Zero-range trimers of two identical ¹⁷³Yb fermions and one ⁴He atom

Two identical ¹⁷³Yb fermions and one ⁴He atom are at rest in the continuum, with orbital angular momentum L = 1. Units are such that ħ²/2m = 4/173 and 1. The ¹⁷³Yb–⁴He pairs alone have zero-range s-wave forces, which act only while the third particle's wave number q is below Λ = 1. The scattering length is a = −30, −100, −3000, ∞, 1000, 100 or 10. Enclose the trimers' energies E = −B.

Bounds and ranges are rounded outwards (lower ends down, upper ends up), with λ rounded up. Percentage excesses and successive ratios come from the printed bounds.

Counting levels. Below the dimer threshold, the number of levels under −B equals the number of eigenvalues above 1 of the Skorniakov–Ter-Martirosian kernel K(q, q′) on 0 < q < Λ (Birman–Schwinger). With k = ħ²/2m, a pair ij and its spectator l have kinetic energy κp² + νq², where κ = kᵢ + kⱼ and ν = kₗ + kᵢkⱼ/κ, and d(q) is the pair's inverse scattering amplitude. Passing a particle k from a pair κ to a pair κ′ contributes w/(π sin φ) times the Legendre function Q₁(z) = z artanh(1/z) − 1, where sin φ = k/√(κκ′) and w counts the exchanges; the signs from Fermi statistics and from odd L cancel:
¹⁷³Yb–⁴He has κ = 177/173 and ν ≈ 0.04572, so d(q) = √(0.04469q² + (173/177)B) − 1/a;
w = 1 and sin φ ≈ 0.9774 give K ≈ 0.3257 Q₁[((177/173)q² + (177/173)q′² + B)/(2qq′)]/√(d(q) d(q′)).
These decimals are rounded, and everything is calculated from the unrounded κ, ν and sin φ.

Scale invariance. At B = 1/a = 0 and without the cut-off, K multiplies q^(is − 1/2) by 2[s cosh(φs) − cot φ sinh(φs)]/[(1 + s²) sin 2φ sinh(πs/2)]. At s = 0 and φ ≈ 1.3578 this becomes 4(1 − φ cot φ)/(π sin 2φ), which is at most λ = 2.177. It falls to 1 at s₀ ∈ [2.26885, 2.26886], so when every a is infinite there is an Efimov tower, with energy ratios tending to exp(2π/s₀) ≈ 15.95. Since Q₁ is positive and falls as B grows, Schur's test rules out levels below −B if d(q) ≥ λq√(ν/κ) for all q < Λ. Take a = ∞. The worst q is Λ, so B ≤ κ(λΛ√(ν/κ) + 1/a)² − νΛ² ≤ 0.171.

Sharper tests. A trace of K² or K⁴ below 1 also excludes levels. For two-sided bounds, K is interpolated at n Gauss points on each of about 14 panels (more at shallower depths). Analyticity bounds the error in the Hilbert–Schmidt norm by a δ ∝ 3⁻ⁿ, and no eigenvalue moves by more. For the lowest level:
test | B ≥ | B ≤ | its excess over the best lower bound | time
Schur's test | – | 0.171 | 1707% | <0.01 s
tr K² < 1 | – | 0.0124 | 31% | 0.1 s
tr K⁴ < 1 | – | 0.0096980 | 2.5% | 0.1 s
n = 7, δ ≈ 0.48 | – | 0.0677 | 615% | 0.2 s
n = 10, δ ≈ 0.018 | 0.0087 | 0.011 | 16% | 0.2 s
n = 14, δ ≈ 0.00022 | 0.009455 | 0.009473 | 0.096% | 0.3 s
n = 19, δ ≈ 9.0×10⁻⁷ | 0.009463919 | 0.009464007 | 0.00093% | 0.4 s
At that level K's largest eigenvalues in size are about 1.000, 0.412, 0.192, 0.097 and 0.052; all but the 1 are slack in the traces. As the depth below threshold shrinks, the three highest eigenvalues rise (uncertified; the trace runs over all, unrounded):
depth | first | second | third | tr K²
0.9 | 0.0224 | 0.00100 | 5.8×10⁻⁵ | 0.0005035
0.09 | 0.3078 | 0.0663 | 0.0178 | 0.09950
0.009 | 1.015 | 0.4223 | 0.1982 | 1.263
0.0009 | 1.556 | 0.9036 | 0.5350 | 3.718
9×10⁻⁵ | 1.825 | 1.282 | 0.8718 | 6.490
9×10⁻⁷ | 2.031 | 1.710 | 1.369 | 12.11
9×10⁻⁹ | 2.100 | 1.905 | 1.658 | 17.74

The spectrum, with n = 19 (14 for the last column) and up to five levels. Depths are measured from the threshold.
a | threshold B | depths of the levels | any other is shallower than
−30 | 0 | [0.003640, 0.003641] | 5×10⁻¹³
−100 | 0 | [0.007556, 0.007557]; [9.499×10⁻⁵, 9.502×10⁻⁵] | 5×10⁻¹³
−3000 | 0 | [0.009398, 0.009399]; [0.0005187, 0.0005188]; [2.885×10⁻⁵, 2.887×10⁻⁵]; [1.027×10⁻⁶, 1.028×10⁻⁶] | 5×10⁻¹³
∞ | 0 | [0.0094639, 0.0094641]; [0.00053665, 0.00053669]; [3.3445×10⁻⁵, 3.3449×10⁻⁵]; [2.0962×10⁻⁶, 2.0967×10⁻⁶]; [1.3143×10⁻⁷, 1.3148×10⁻⁷] | –
1000 | 1.023×10⁻⁶ | [0.009660, 0.009662]; [0.0005905, 0.0005906]; [4.756×10⁻⁵, 4.757×10⁻⁵]; [5.685×10⁻⁶, 5.687×10⁻⁶]; [9.966×10⁻⁷, 9.968×10⁻⁷] | –
100 | 0.0001023 | [0.01140, 0.01141]; [0.001063, 0.001064]; [0.0001686, 0.0001687]; [3.016×10⁻⁵, 3.017×10⁻⁵]; [1.661×10⁻⁶, 1.663×10⁻⁶] | –
10 | 0.01023 | [0.02547, 0.02548]; [0.003920, 0.003921]; [0.0002999, 0.0003000] | 1×10⁻⁶
At a = ∞ successive ratios lie in [17.63, 17.64], [16.04, 16.05], [15.95, 15.96] and [15.94, 15.96], against the limit of about 15.95. At a = −30, −100 and −3000 the trimer is Borromean, as no pair binds.